Counting the bound states of the Debye-screened Cornell potential for bottomonium

In the continuum in three dimensions, H = −0.2∇² + V(r), in GeV and GeV⁻¹, for two quarks of mass 5, with V(r) = −0.5e^(−0.2r)/r + (1 − e^(−0.2r)). For E = 1, 0.9 and 0.7, limit the number N(ℓ) of levels below E with angular momentum ℓ, and the total Σ(2ℓ + 1)N(ℓ).

Limits and their constants are rounded outwards to the digits shown (lower ones down, upper ones up), before being turned into whole counts. The tables' limits and the percentages come from the printed numbers.

In t = ln r, N(ℓ) counts the levels of −d²/dt² − q below −λ², where λ = ℓ + ½ and q = r²(E − V)/0.2. At E = 1, q = 5r(0.5 + r)e^(−0.2r), which peaks at r ≈ 9.8. As q ≤ 71.1 ≤ 8.5², only ℓ ≤ 7 can count (Hardy). Each nodal interval needs its own share of ∫q₊^p dt, where q₊ = max(q, 0) (Bargmann for p = 1, otherwise Glaser–Martin–Grosse–Thirring):
∫q₊ dt = 275/2 = 137.5, times 1/2, gives N ≤ 68.75/λ
∫q₊² dt = 106875/16 ≈ 6679.7, times 3/16, gives N ≤ 1253/λ³
∫q₊⁴ dt = 96336328125/4096 ≈ 2.3520×10⁷, times 945/8192, gives N ≤ 2714000/λ⁷
∫√q₊ dt ≈ 25.077, times 2/π, gives N ≤ 15.97, as V is monotonic (Calogero–Cohn)
Solvable wells in t, with y ∝ r^b, give both limits. Morse's c + A(2y − y²) has ⌈(√A − √(λ² − c))/|b| − ½⌉ levels. Pöschl and Teller's c + Ay/(1 + y)² has ⌈(√(A + b²/4) − 2√(λ² − c))/b − ½⌉ levels. A negative count means none. Interval arithmetic proves:
(a) Aimed at ℓ = 5, y = √(r/9.8) allows q ≥ −151.48 + 220(2y − y²), so N ≥ ⌈29.164 − 2√(λ² + 151.48)⌉.
(b) Aimed at ℓ = 0, y = r/12 allows q ≥ −4.15 + 64(2y − y²), so N ≥ ⌈7.500 − √(λ² + 4.15)⌉.
(c) Aimed at ℓ = 5, y = (r/8.9)^(5/2) allows q ≤ 13.64 + 264y/(1 + y)², so N ≤ ⌈6.019 − 4√(λ² − 13.64)/5⌉ for λ² > 13.64.
(d) Aimed at ℓ = 0, y = (r/9.2)^(3/2) allows q ≤ 0.03 + 288y/(1 + y)², so N ≤ ⌈10.825 − 4√(λ² − 0.03)/3⌉.
The table has the three integral limits that depend on λ, which are to be rounded down, and the lettered ones, which are to be rounded up. Then come the range that all the limits prove, Calogero and Cohn's included, and the true N from a validated node count.
ℓ | p=1 | p=2 | p=4 | (a) | (b) | (c) | (d) | proved | N
0 | 137.5 | 10100 | 348000000 | 4.52 | 5.40 | none | 10.20 | 6–11 | 8
1 | 45.9 | 372 | 159000 | 4.36 | 4.97 | none | 8.84 | 5–9 | 7
2 | 27.5 | 80.2 | 4450 | 4.04 | 4.27 | none | 7.50 | 5–8 | 6
3 | 19.7 | 29.3 | 422 | 3.57 | 3.45 | none | 6.17 | 4–7 | 5
4 | 15.3 | 13.8 | 72.7 | 2.95 | 2.56 | 3.97 | 4.83 | 3–4 | 4
5 | 12.5 | 7.54 | 17.9 | 2.20 | 1.63 | 2.76 | 3.50 | 3 | 3
6 | 10.6 | 4.57 | 5.54 | 1.32 | 0.68 | 1.74 | 2.17 | 2 | 2
7 | 9.17 | 2.98 | 2.04 | 0.33 | −0.28 | 0.80 | 0.83 | 1 | 1
The total, 204, is bracketed by 6 + 15 + 25 + 28 + 27 + 33 + 26 + 15 = 175 and 11 + 27 + 40 + 49 + 36 + 33 + 26 + 15 = 237. For ℓ ≤ 7, Bargmann alone allows 1072, and all the integrals 516. Numerically, as λ rises from ½, N drops at λ ≈ 0.5332, 1.6419, 2.7619, 3.8535, 4.9147, 5.9491, 6.9606 and 7.9525. These have Σλ ≈ 34.5674 and Σλ³ ≈ 1252.30, which are 50% and 99.9% of their Lieb–Thirring limits, 68.75 and 1253.

At E = 0.9, q = (2.5r + 5r²)e^(−0.2r) − 0.5r², which peaks at r ≈ 6.3 and vanishes at 11.7. As q ≤ 40.92 ≤ 6.5², only ℓ ≤ 5 can count. The integrals are about 61.857, 1720.5, 2009600 and 15.233, so N ≤ 30.93/λ, 322.6/λ³, 231900/λ⁷ and 9.70.
(a) Aimed at ℓ = 4, y = r/6.3 allows q ≥ −18.73 + 59(2y − y²), so N ≥ ⌈7.181 − √(λ² + 18.73)⌉.
(b) Aimed at ℓ = 0, y = (r/6.7)^(3/2) allows q ≥ 40(2y − y²), so N ≥ ⌈3.716 − 2λ/3⌉.
(c) Aimed at ℓ = 4, y = (r/5.9)³ allows q ≤ 11.66 + 124y/(1 + y)², so N ≤ ⌈3.246 − 2√(λ² − 11.66)/3⌉ for λ² > 11.66.
(d) Aimed at ℓ = 0, y = r/11 allows q ≤ 55(2y − y²), so N ≤ ⌈6.917 − λ⌉.
ℓ | p=1 | p=2 | p=4 | (a) | (b) | (c) | (d) | proved | N
0 | 61.9 | 2590 | 29700000 | 2.82 | 3.38 | none | 6.42 | 4–7 | 4
1 | 20.7 | 95.6 | 13600 | 2.60 | 2.71 | none | 5.42 | 3–6 | 4
2 | 12.4 | 20.7 | 380 | 2.18 | 2.04 | none | 4.42 | 3–5 | 3
3 | 8.84 | 7.53 | 36.1 | 1.61 | 1.38 | 2.74 | 3.42 | 2–3 | 2
4 | 6.88 | 3.55 | 6.21 | 0.93 | 0.71 | 1.30 | 2.42 | 1–2 | 1
5 | 5.63 | 1.94 | 1.53 | 0.18 | 0.04 | 0.38 | 1.42 | 1 | 1
The total, 65, is bracketed by 4 + 9 + 15 + 14 + 9 + 11 = 62 and 7 + 18 + 25 + 21 + 18 + 11 = 100.

At E = 0.7, q = (2.5r + 5r²)e^(−0.2r) − 1.5r², which peaks at r ≈ 3.8 and vanishes at 6.40. As q ≤ 16.55 ≤ 4.5², only ℓ ≤ 3 can count. The integrals are about 24.064, 263.76, 49690 and 9.6397, so N ≤ 12.04/λ, 49.46/λ³, 5733/λ⁷ and 6.14.
(a) Aimed at ℓ = 2, y = (r/3.8)^(5/4) allows q ≥ −3.57 + 20(2y − y²), so N ≥ ⌈3.077 − 4√(λ² + 3.57)/5⌉.
(b) Aimed at ℓ = 0, y = (r/3.8)^(3/2) allows q ≥ 16(2y − y²), so N ≥ ⌈13/6 − 2λ/3⌉.
(c) Aimed at ℓ = 2, y = (r/3.3)³ allows q ≤ 3.25 + 60y/(1 + y)², so N ≤ ⌈2.130 − 2√(λ² − 3.25)/3⌉ for λ² > 3.25.
(d) Aimed at ℓ = 0, y = r/3.5 allows q ≤ 17(2y − y²), so N ≤ ⌈3.624 − λ⌉.
ℓ | p=1 | p=2 | p=4 | (a) | (b) | (c) | (d) | proved | N
0 | 24.1 | 396 | 734000 | 1.51 | 1.83 | none | 3.13 | 2–4 | 3
1 | 8.03 | 14.7 | 336 | 1.14 | 1.16 | none | 2.13 | 2–3 | 2
2 | 4.82 | 3.17 | 9.40 | 0.57 | 0.50 | 0.98 | 1.13 | 1 | 1
3 | 3.44 | 1.16 | 0.90 | −0.11 | −0.17 | 0.13 | 0.13 | 0 | 0
The total, 14, is bracketed by 2 + 6 + 5 = 13 and 4 + 9 + 5 = 18.